Torsional levels of isobutyryl fluoride

Let φ be the O–C–C–H dihedral angle of isobutyryl fluoride (SMILES CC(C)C(=O)F). In cm⁻¹, on 2π-periodic functions,

H = −F d²/dφ² + V, F = 0.65, V = 319 + 161 cos φ − 86 cos 2φ − 229 cos 3φ + 33 cos 4φ − 3 cos 5φ.

V was fitted to MP2/def2-TZVP energies along a relaxed scan (rms error 3 cm⁻¹), and F to the inverse reduced moment of inertia; the rounded numbers define H. Let E₀ < E₁ < … be the levels whose states are even in φ. Bound the ground level E₀ and the spacings above it, and find what they prove about the shape of isobutyryl fluoride. All claims are about this model, not about experiment.

Bounds, including derived ones, the tabulated min U and any figure marked "at least" or "at most", are rounded outwards (lower ones down, upper ones up). Percentages come from the printed numbers.

Between 0° and 180°, V peaks at 63° (656.5) and 180° (337.0). The well at 0° has V = 195.000 and V″ = 1791.00, so its harmonic quantum is √(2·0.65·1791.00) = 48.252 and its harmonic ground level 219.126. The well at 130° has V = 0.074 and V″ = 2345.90, so its harmonic quantum is √(2·0.65·2345.90) = 55.224 and its harmonic ground level 27.686.

For any S(φ), Barta's inequality with exp S gives E₀ ≥ min U, where U = V − 0.65(S″ + S′²). A cosine series S makes U a polynomial in cos φ, whose minimum is checked by Sturm's theorem.

S = −19.7 cos φ − 7.4 cos 2φ gives U ≈ 121.7 − 41.3 cos φ + 20.9 cos 2φ − 39.5 cos 3φ + 104.2 cos 4φ − 3.0 cos 5φ, with the minima 17.0 at 43° and 11.3 at 131°.

S = −0.095 cos φ + 4.38 cos 2φ + 5.5 cos 3φ gives a U with the minima 25.48 at 27°, 25.48 at 117° and 25.46 at 133°.

S = −15.527 cos φ − 6.64 cos 2φ + 0.425 cos 3φ − 1.545 cos 4φ gives a U with the minima 26.452 at 25°, 26.383 at 123° and 26.378 at 136°.

cosines in S | best min U found | distance to the upper bound 27.238503, relative to the zero-point energy 27.2 | time
1 | 0.0 | 100% | 60 ms
2 | 11.3 | 59% | 90 ms
3 | 25.4 | 6.8% | 100 ms
4 | 26.37 | 3.2% | 200 ms
6 | 27.12 | 0.44% | 300 ms
8 | 27.195 | 0.16% | 600 ms
12 | 27.2356 | 0.011% | 1.3 s

Excited levels need another argument. Keep cos mφ for m ≤ M. Within the omitted waves H ≥ 0.65m², and only the first 5 of them couple back, so a finite matrix bounds every level from below. That floor passes E₄ only from m ≈ √(218.8/0.65) = 18.3. The upper ends are Ritz values, and the results after this table use M = 42. Rows that would repeat the one above are left out.

M | E₀ | E₄ | time
6 | [−58, 57] | [78, 402] | 6 ms
12 | [17, 29] | [114, 246] | 10 ms
18 | [27.199, 27.258] | [172, 219] | 20 ms
24 | [27.23839, 27.23865] | [218.822413, 218.822449] | 20 ms
30 | [27.238502, 27.238503] | [218.822438, 218.822439] | 20 ms

In this table Barta's bound with 4 cosines is passed at M = 18. The lowest harmonic level, 27.686, is too high by at least 0.44.

With E₁ in [80.6072, 80.6073], the spacing E₁ − E₀ is 53.368 to 53.369. The same truncation works in the other sector, where the bounds are subtracted before rounding. Among sin mφ, the lowest level is at most 6×10⁻⁹ above E₀. E₀ is about 309.8 below the lowest peak, at 180°.

Which levels belong to the well at 0°? A Ritz vector's residual, over the certified distance to the neighbouring levels, bounds the error in any probability (Davis–Kahan), here by 4×10⁻⁶. The weights from 0° to 63°, with its symmetric images, are:

level | energy | weight
E₀ | [27.238502, 27.238503] | ≤ 0.001
E₁ | [80.6072, 80.6073] | ≤ 0.001
E₂ | [132.0002, 132.0003] | ≤ 0.001
E₃ | [181.2313, 181.2314] | ≤ 0.001
E₄ | [218.822438, 218.822439] | ≥ 0.999

So E₄ is the first of these levels to lie mostly in that range, and it is below the well's rim, 656.5. That conformer of isobutyryl fluoride is 191.58 to 191.59 cm⁻¹ above the ground level. Against the well at 130°, the minima alone would say 194.93, and the harmonic levels 191.44.

Gaps and ratios use the printed bounds unless stated. Intermediate decimals and uncertified values are each rounded from full precision.